A wire network of four cells at flux 3/10 per square

· 1 ·
2 3 4

Equal digits mark the unit squares of one cell, and thin wires follow the cells' outlines. With f = 3/10 flux quanta per square, bound the lowest eigenvalue λ of (−i d/ds − a)², where a is the vector potential along a wire and junctions are Kirchhoff. In a superconductor, λ sets the Little–Parks shift of Tc.

Bounds are rounded outwards (lower ones down, upper ones up). Percentages come from the printed bounds.

From the picture's lower left corner, the junctions are at A(1, 1), B(2, 1), C(1, 0), D(2, 0). A ring of length P whose flux is δ from an integer costs at least (2πδ/P)². Share out each wire's kinetic energy among rings:

cells enclosed | wires | P | flux | level | share | share×level ≥
1 | AB AB′ | 4 | 3/10 | 9π²/400 | 2/5 | 0.088
2 | AC AC′ | 4 | 3/10 | 9π²/400 | 2/5 | 0.088
4 | BD BD′ | 4 | 3/10 | 9π²/400 | 2/5 | 0.088
1, 3 | AB′ AC BD CD | 6 | 3/5 | 4π²/225 | 3/10 | 0.052
2, 3 | AB AC′ BD CD | 6 | 3/5 | 4π²/225 | 3/10 | 0.052
3, 4 | AB AC BD′ CD | 6 | 3/5 | 4π²/225 | 3/10 | 0.052
1, 2, 3, 4 | AB′ AC′ BD′ CD | 10 | 6/5 | π²/625 | 1/10 | 0.001

No wire's shares may exceed 1 in all, and each wire collects share×level from every ring through it. The phase θ is for later.

wire | cells beside it | ℓ | θ = 2πf∫x dy | share used | cost per probability
AB | 1, 3 | 1 | 0 | 1 | 0.088 + 0.052 + 0.052 = 0.192
AB′ | 1 | 3 | −3π/5 | 4/5 | 0.088 + 0.052 + 0.001 = 0.141
AC | 2, 3 | 1 | −3π/5 | 1 | 0.088 + 0.052 + 0.052 = 0.192
AC′ | 2 | 3 | 0 | 4/5 | 0.088 + 0.052 + 0.001 = 0.141
BD | 3, 4 | 1 | −6π/5 | 1 | 0.088 + 0.052 + 0.052 = 0.192
BD′ | 4 | 3 | −9π/5 | 4/5 | 0.088 + 0.052 + 0.001 = 0.141
CD | 3 | 1 | 0 | 1 | 0.052 + 0.052 + 0.052 + 0.001 = 0.157

The cheapest wire bounds the whole, so λ ≥ 0.141, set by AB′, AC′ and BD′. From above, London's trial state has constant modulus. If its phase winds (0, 0, 1, 0) times around the cells, its loop currents 2πj obey Kirchhoff's equations, with lengths as resistances and winding − flux as the source:

4j₁ − j₃ = −3/10
4j₂ − j₃ = −3/10
−j₁ − j₂ + 4j₃ − j₄ = 1 − 3/10
−j₃ + 4j₄ = −3/10

Thus j = (−5, −5, 19, −5)/130, and Σj×(right side) = 89/650. Times 4π², over the total length 13, this gives λ ≤ 0.4159. The windings (0, 0, 0, 0) give the next-lowest value, 0.4626.

Solving on each wire gives an exact count. The levels below k² number Σ⌊kℓ/π⌋ plus the negative pivots of the Hermitian matrix with diagonal Σ cot kℓ and off-diagonals −Σexp(iθ)/sin kℓ.

Here every kℓ is below π, so only the pivots count.

k | pivots, A to D | count
0.5775 | 2.74, 1.56, 0.838, 0.0038 | 0
0.5776 | 2.74, 1.56, 0.835, −0.00055 | 1

The count gives 0.33350 ≤ λ ≤ 0.33363. The rings reach 42% of that upper bound, and London's exceeds it by 25%.

The three methods at this and other fields:

flux f | rings' bound, best shares | λ | London's bound | windings
1/12 | 0.0252 | 0.0356 to 0.0357 | 0.0357 | (0, 0, 0, 0)
1/6 | 0.100 | 0.141 to 0.142 | 0.143 | (0, 0, 0, 0)
1/4 | 0.148 | 0.302 to 0.303 | 0.322 | (0, 0, 0, 0)
3/10 | 0.149 | 0.33350 to 0.33363 | 0.416 | (0, 0, 1, 0)
1/3 | 0.159 | 0.347 to 0.348 | 0.416 | (0, 0, 1, 0)
5/12 | 0.236 | 0.425 to 0.426 | 0.464 | (0, 0, 1, 0)
1/2 | 0.324 | 0.522 to 0.523 | 0.585 | (0, 0, 1, 0)